A particle in a floor plan of six rectangles

A B ·
C · ·
D E F

The columns are 2, 2 and 4 wide, and the rows, from the top, 4, 4 and 1 high. Bound the lowest eigenvalue λ of the continuum −∇² in the lettered region, with ψ = 0 on its walls. Where is the coarse lower bound's slack?

Bounds are rounded outwards (lower ones down, upper ones up). Gaps come from the printed bounds.

Enlarging the region lowers λ, so the enclosing 8×9 box gives λ ≥ π²(1/64 + 1/81) ≥ 0.2760. Rounding it into a disc of the same area 32 also lowers it (Faber–Krahn), so λ ≥ 2.4048²π/32 ≥ 0.5677. Along a wall-to-wall chord of length ℓ, the kinetic energy is at least π²/ℓ² per unit probability. Summed over the axis-parallel chords through a point, 1/ℓ² is 1/81 + 1/64 = 145/5184 in D; 1/81 + 1/16 = 97/1296 in A; 1/16 + 1/16 = 1/8 in B; 1/81 + 1/4 = 85/324 in C; 1/64 + 1 = 65/64 in E and F. So λ ≥ 145π²/5184 ≥ 0.2760.

The inscribed 4×4 rectangle AB gives λ ≤ π²/8 ≤ 1.234. A better trial state mixes the normalized ground states of two rectangles, each extended by zero: u₁ on AB (4×4, level 1.234) and u₂ on ACD (2×9, level 2.590). Where they overlap, (∫uᵢuⱼ, ∫∇uᵢ·∇uⱼ) is (0.312, 0.231) for u₁u₂. These are rounded to the safe side, and ψ = 10u₁ + u₂ has ∫ψ² ≥ 107.24 and ∫|∇ψ|² ≤ 130.61, so λ ≤ 1.218.

Hersch's method gives each shared edge its own number p, and adds p∫ψ² over that edge to the energy on one side and −p∫ψ² on the other, which changes nothing in total. Each rectangle then separates into intervals with these Robin coefficients at their ends (∞ at walls), and λ is at least the lowest rectangle's level. The table gives each interval's two coefficients and its ground state, with rounded constants and coordinates measured within the rectangle, and adds up the exact levels, each rounded down.

rectangle | x ends: ground state | y ends: ground state | level ≥
A | (∞, 0.1): sin(0.844x) | (1.1, ∞): sin(0.652(4−y)) | 0.712 + 0.424 = 1.136
B | (−0.1, ∞): sin(0.716(2−x)) | (∞, ∞): sin(πy/4) | 0.512 + 0.616 = 1.128
C | (∞, ∞): sin(πx/2) | (1.2, −1.1): sinh(1.10y + 1.6) | 2.467 − 1.210 = 1.257
D | (∞, 2.9): sin(1.35x) | (∞, −1.2): sinh(0.790y) | 1.829 − 0.625 = 1.204
E | (−2.9, 2.9): exp(−2.9x) | (∞, ∞): sin(πy) | −8.410 + 9.869 = 1.459
F | (−2.9, ∞): sinh(2.90(4−x)) | (∞, ∞): sin(πy) | −8.410 + 9.869 = 1.459

Hence λ ≥ 1.128, set by B. Subdividing tightens this. Each row below uses the optimal p on its grid for the lower bound, and Rayleigh–Ritz with piecewise biquadratic functions for the upper one. Graded parts grow as 1:3:5:… from both ends.

parts per side | numbers p | functions | lower | upper | gap/upper | time
1 | 5 | 11 | 1.136 | 1.200 | 5.3% | 7 ms
2 equal | 34 | 69 | 1.148 | 1.184 | 3.0% | 10 ms
4 equal | 164 | 329 | 1.160 | 1.178 | 1.5% | 20 ms
8 equal | 712 | 1425 | 1.1681 | 1.1757 | 0.65% | 70 ms
8 graded | 712 | 1425 | 1.1717 | 1.1750 | 0.28% | 70 ms
16 graded | 2960 | 5921 | 1.17385 | 1.17480 | 0.081% | 0.3 s

The certificate's 1.128 closes 92% of the gap between Faber–Krahn's 0.5677 and the upper bound 1.17480.

With undivided rectangles, the best p makes all 6 levels equal, and their Lagrange multipliers act as probabilities. On the best trial state the 6 inequalities have a total slack of 1.17480 − 1.136 ≈ 0.039. The shares, uncertified, are:

rectangle | multiplier | trial probability | slack
A | 52.5% | 52.7% | 80.9%
B | 45.1% | 46.2% | 11.1%
C | 2.4% | 1.1% | 8.0%
the other three together | <0.1% | <0.1% | <0.1%